Moment hierarchy for the spin-1/2 Heisenberg model on the rhombus-decorated honeycomb lattice

Spins 1/2 sit on the infinite honeycomb lattice with every bond replaced by two paths of two bonds. Its 2D cell has eight sites (A1, A2, B1 to B6), and B1(1,0) is B1 shifted by (1,0) cells. Each cell's twelve bonds are equivalent, with J = 1: A1–B1, A1–B2, A1–B3, A1–B4, A1–B5, A1–B6, A2–B1(1,0), A2–B2(1,0), A2–B3, A2–B4(0,1), A2–B5, A2–B6(0,1).
H = Σ J Sᵢ·Sⱼ counts each bond once, with ħ = 1. Bound the ground-state energy per site, e.

Bounds and proved ranges are rounded outwards (lower ends down, upper ends up), and a tiny safety margin can shift even round values. Gaps and percentages come from the printed numbers.

Let c be the mean of ⟨S·S⟩ over the bonds. Then e = 1.5 c. Squares give a first bound. Their four-spin terms cancel by S×S = iS, and an unbonded pair is given its extreme S·S.
Let S be A1's spin, and L the sum over B1, B2, B3, B4, B5, B6. For U = −4S − 0.5 L + iS×L and V = 2 + S·L,
  0 ≤ U†·U + V² = 16 + 14S·L + L².
On average S·L = 6c and L² ≤ 12, so 84c ≥ −28.
Multiplying by 1/56 gives e ≥ −0.5000.

Any state bounds e from above. These repeat a unit along the given cell vectors, perhaps with commuting or disjoint gates on top, so that interval arithmetic can evaluate them on the infinite lattice.
optimized unit | repeated by | e ≤
eight unentangled spins | (1,0) (0,1) | −0.375 + 10⁻⁶
eight spins with 12 commuting gates exp(−iθSᶻSᶻ), one a bond, in local axes | (1,0) (0,1) | −0.4801
one 16-site cluster | (1,0) (1,−2) | −0.4618
one 16-site cluster joined by three 4-site gates | (1,0) (1,−2) | −0.4879

The matrix ⟨P†Q⟩ over any list of operators is positive semidefinite in every state. A ground state averaged over symmetries keeps its energy, so entries can be equated under translations and 24 point operations, and many vanish or coincide by spin symmetries and time reversal. Optimizing over the remaining entries, or moments, is a semidefinite program, whose dual certificate is verified in interval arithmetic. Lists are centred on A1 and B1, with 1 included, and reach is the sum of an operator's sites' distances from the centre, in bonds. For example, with A1, B1, B2 as sites 0 to 2, the matrix's real part, summed over components, includes
P \ Q | S₀ | S₁ | S₂ | iS₀×S₁ | iS₀×S₂
S₀ | 3/4 | c | c | −c | −c
S₁ | c | 3/4 | ⟨S₁·S₂⟩ | c | 0
S₂ | c | ⟨S₁·S₂⟩ | 3/4 | 0 | c
iS₀×S₁ | −c | c | 0 | 3/8 − (1/2)c | (1/2)⟨S₁·S₂⟩
iS₀×S₂ | −c | 0 | c | (1/2)⟨S₁·S₂⟩ | 3/8 − (1/2)c

rung | operators added (how many at each centre) | moments | e ≥ | relative gap to −0.4879 | seconds
1 | Sᵢ to reach 1 (7+3) | 5 | −1.1251 | 131% | <0.1
2 | Sᵢ to reach 8 (103+114) | 111 | −1.1251 | 131% | 0.2
3 | Sᵢ·Sⱼ on bonds to reach 7 (36+36) | 154 | −0.7151 | 47% | 0.4
4 | Sᵢ×Sⱼ on bonds to reach 9 (60+52) | 291 | −0.5385 | 10% | 0.9
5 | rank-2 SᵢSⱼ on bonds to reach 7 (36+36) | 291 | −0.5385 | 10% | 0.9
6 | products of spins two steps apart to reach 4 (126+102) | 800 | −0.4941 | 1.3% | 2
7 | three-spin products to reach 4 (96+48) | 1397 | −0.4912 | 0.68% | 6
8 | Sᵢ·Sⱼ on bonds to reach 15 (144+144); Sᵢ×Sⱼ on bonds to reach 15 (144+144); rank-2 SᵢSⱼ on bonds to reach 15 (144+144); products of spins two steps apart to reach 8 (342+294); three-spin products to reach 7 (192+176) | 4314 | −0.4910 | 0.64% | 79
Rank 2 is the symmetric traceless part of the tensor product, and pairs two steps apart get all three products. Three-spin products live on connected triples, as Sᵢ(Sⱼ·Sₖ) and Sᵢ·(Sⱼ×Sₖ). The levels of a six-arm star require 6c ≥ −2, but rungs 1, 2, 3, 4 and 5 have −4.500, −4.500, −2.860, −2.154 and −2.154. Rung 6 has −1.976.

Starting from rung 7's −0.4912, each group of operators is either dropped or extended by one shell, and the extensions' gains were used to choose rung 8:
operators | e ≥ if dropped | next reach (how many) | moments | e ≥ if extended
Sᵢ | −0.4919 | not run | – | –
Sᵢ·Sⱼ on bonds | −0.4913 | 9 (60+52) | 1460 | −0.4912
Sᵢ×Sⱼ on bonds | −0.4963 | 11 (84+84) | 1537 | −0.4912
rank-2 SᵢSⱼ on bonds | −0.4912 | 9 (60+52) | 1460 | −0.4912
products of spins two steps apart | −0.4921 | 6 (198+198) | 1795 | −0.4911
three-spin products | −0.4941 | 5 (96+128) | 1759 | −0.4912
Dropping Sᵢ×Sⱼ on bonds costs most, 0.0051 or 155% of that rung's gap. Adding Sᵢ·Sⱼ on bonds gained 0.41 at first, but only 0.0001 of that is lost by dropping them now.

Rung 8 raises the −0.5000 worked out above to −0.4910, with a separate certificate that isn't printed. So −0.4910 ≤ e ≤ −0.4879, which is 0.1129 to 0.1160 below the unentangled state's −0.375. Quantum Monte Carlo on 800 sites at temperature 1/40 gives an uncertified −0.4887 ± 0.0001, 74% of the way from the lower bound to the upper. Minimizing and maximizing a mean under rung 7 and e ≤ −0.4879 bounds it too.
symmetry-averaged mean | rung 8, uncertified | proved range
S·S on A1–A2 (2 steps) | 0.183 | 0.152 to 0.209
S·S on A1–B1(1,0) (3 steps) | −0.184 | −0.213 to −0.150
S·S on A1–A1(1,0) (4 steps) | 0.144 | 0.085 to 0.196 (valid, but the solve stopped short)

At other values of the spin S, rung 7 and a state with commuting gates, its repeating unit and angles chosen afresh for each row, give these bounds, beside the rung's uncertified means, all divided by S²:
S | e/S² ≥ | e/S² ≤ | relative gap | c | S·S on A1–A2
1 | −1.7288 | −1.6989 | 1.8% | −1.15 | 0.84
3/2 | −1.6513 | −1.6301 | 1.3% | −1.10 | 0.89
2 | −1.6129 | −1.5966 | 1.0% | −1.08 | 0.92
5/2 | −1.5901 | −1.5768 | 0.84% | −1.06 | 0.93
3 | −1.5749 | −1.5637 | 0.72% | −1.05 | 0.94